Stability against breakup of charges (+1, +2, −1, −1, −2) of masses (3, 1, 1, 1, 1) in a plane

Five point charges move in a continuous plane, with H = Σ pᵢ²/2mᵢ + Σᵢ<ⱼ qᵢqⱼ/rᵢⱼ and ħ = 1. Particles 1 to 5 have charges +1, +2, −1, −1, −2 and masses 3, 1, 1, 1, 1. E is the bottom of the spectrum, at zero total momentum, with identical particles symmetric in space. Labels such as 13 name groups of particles. Is there a bound state, and by how much?

All bounds are rounded outwards (lower ones down, upper ones up). Percentages come from the printed numbers and, except the first trial function's, are rounded down.

By the HVZ theorem the continuum starts at the lowest breakup into two fragments. A trial energy proves binding only against lower bounds on those. A fragment with no attraction counts as 0, and a pair with attraction −g/r and ν = 1/mᵢ + 1/mⱼ has −2g²/ν. Triples are bounded below by a verified local energy (Barta) or by their pairs, and quadruples by a splitting into triples. Upper bounds come from Gaussians or from their own breakups. Rounded outwards:
13, 14: g = 1, ν = 4/3, energy −1.5
15: g = 2, ν = 4/3, energy −6
23, 24: g = 2, ν = 2, energy −4
25: g = 4, ν = 2, energy −16
123, 124: [−4.0062, −4.0000], not shown to be below its pair 23
125: [−16.2146, −16.1145], at least 0.71% below its pair 25
134: [−1.6876, −1.6706], at least 11% below its pair 13
135, 145: [−6.0107, −6.0000], not shown to be below its pair 15
234: [−6.0567, −6.0335], at least 50% below its pair 23
235, 245: [−16.0620, −16.0001], at least 6.2×10⁻⁴% below its pair 25
1234: [−7.0290, −6.3261]
1235, 1245: [−19.0424, −17.7965]
1345: [−6.0121, −6.0000]
2345: [−16.0767, −16.0001]

The breakups, up to symmetry, are:
fragments | their charges | energy
1235 + 4 | 0, −1 | [−19.0424, −17.7965]
134 + 25 | −1, 0 | [−17.6876, −17.6706]
235 + 14 | −1, 0 | [−17.5620, −17.5001]
125 + 34 | +1, −2 | [−16.2146, −16.1145]
2345 + 1 | −2, +1 | [−16.0767, −16.0001]
234 + 15 | 0, −1 | [−12.0567, −12.0335]
135 + 24 | −2, +1 | [−10.0107, −10.0000]
1234 + 5 | +1, −2 | [−7.0290, −6.3261]
1345 + 2 | −3, +2 | [−6.0121, −6.0000]
123 + 45 | +2, −3 | [−4.0062, −4.0000]
345 + 12 | −4, +3 | 0
The lowest is 1235 + 4.

A first trial function is exp(−Σ aᵢⱼrᵢⱼ²), with a₁₃ = a₁₄ = 0.36, a₁₅ = 0.024, a₂₃ = a₂₄ = 0.011, a₂₅ = 6.3 and the rest zero. Its kinetic energy is Σaν ≈ (2 × 0.36 × 4/3 + 0.024 × 4/3 + 2 × 0.011 × 2 + 6.3 × 2) ≈ 13.64. Each ⟨1/r⟩ is √(2π/Ω), where Ω is the pair's resistance in a network of conductances aᵢⱼ: Ω₁₂ = 22.10, Ω₁₃ = Ω₁₄ = 2.715, Ω₁₅ = 22.09, Ω₂₃ = Ω₂₄ = 23.50, Ω₂₅ = 0.1584, Ω₃₄ = 5.391, Ω₃₅ = Ω₄₅ = 23.50. The potential energy is 2 × 0.5332 − 2 × 1.521 − 2 × 0.5333 − 4 × 0.5171 − 4 × 6.298 + 1.080 + 4 × 0.5171 ≈ −27.15. The total, about −13.51, is 29% short of −19.0424.

Sums of such Gaussians, symmetrized and with every aᵢⱼ locally optimized as a random search adds terms, under a growing cap on their widths, give in ball arithmetic the upper bounds U. Margins are relative, and rounded down.
Gaussians | U | margin below −19.0424 | below −17.7965 (no proof) | seconds
1 | −13.84 | −27.4% | −22.3% | 0.06
4 | −17.27 | −9.31% | −2.96% | 0.4
12 | −17.60 | −7.58% | −1.11% | 0.9
35 | −17.9931 | −5.52% | 1.10% | 1.8
100 | −18.0733 | −5.09% | 1.55% | 5.9
300 | −18.0902 | −5.01% | 1.65% | 34

The best U is 0.29 below the fragments' own upper bound, but two upper bounds prove nothing. Binding stays unproved until 1235 + 4 can be shown to lie above −18.0902. A separate splitting of H into triples gives E ≥ −21.077, so the binding energy is at most 3.29.

In the last trial state (⟨1/r⟩ is rounded so as to raise the energy, and ⟨r⟩ is uncertified):
pairs | qᵢqⱼ | ⟨1/r⟩ | ⟨r⟩ | ⟨r⟩ of the pair alone
12 | +2 | 2.1710 | 0.788 | –
13, 14 | −1 | 2.2101 | 0.984 | 0.667
15 | −2 | 2.9583 | 0.754 | 0.333
23, 24 | −2 | 1.7761 | 1.16 | 0.500
25 | −4 | 7.5397 | 0.273 | 0.250
34 | +1 | 1.0546 | 1.52 | –
35, 45 | +2 | 1.5060 | 1.18 | –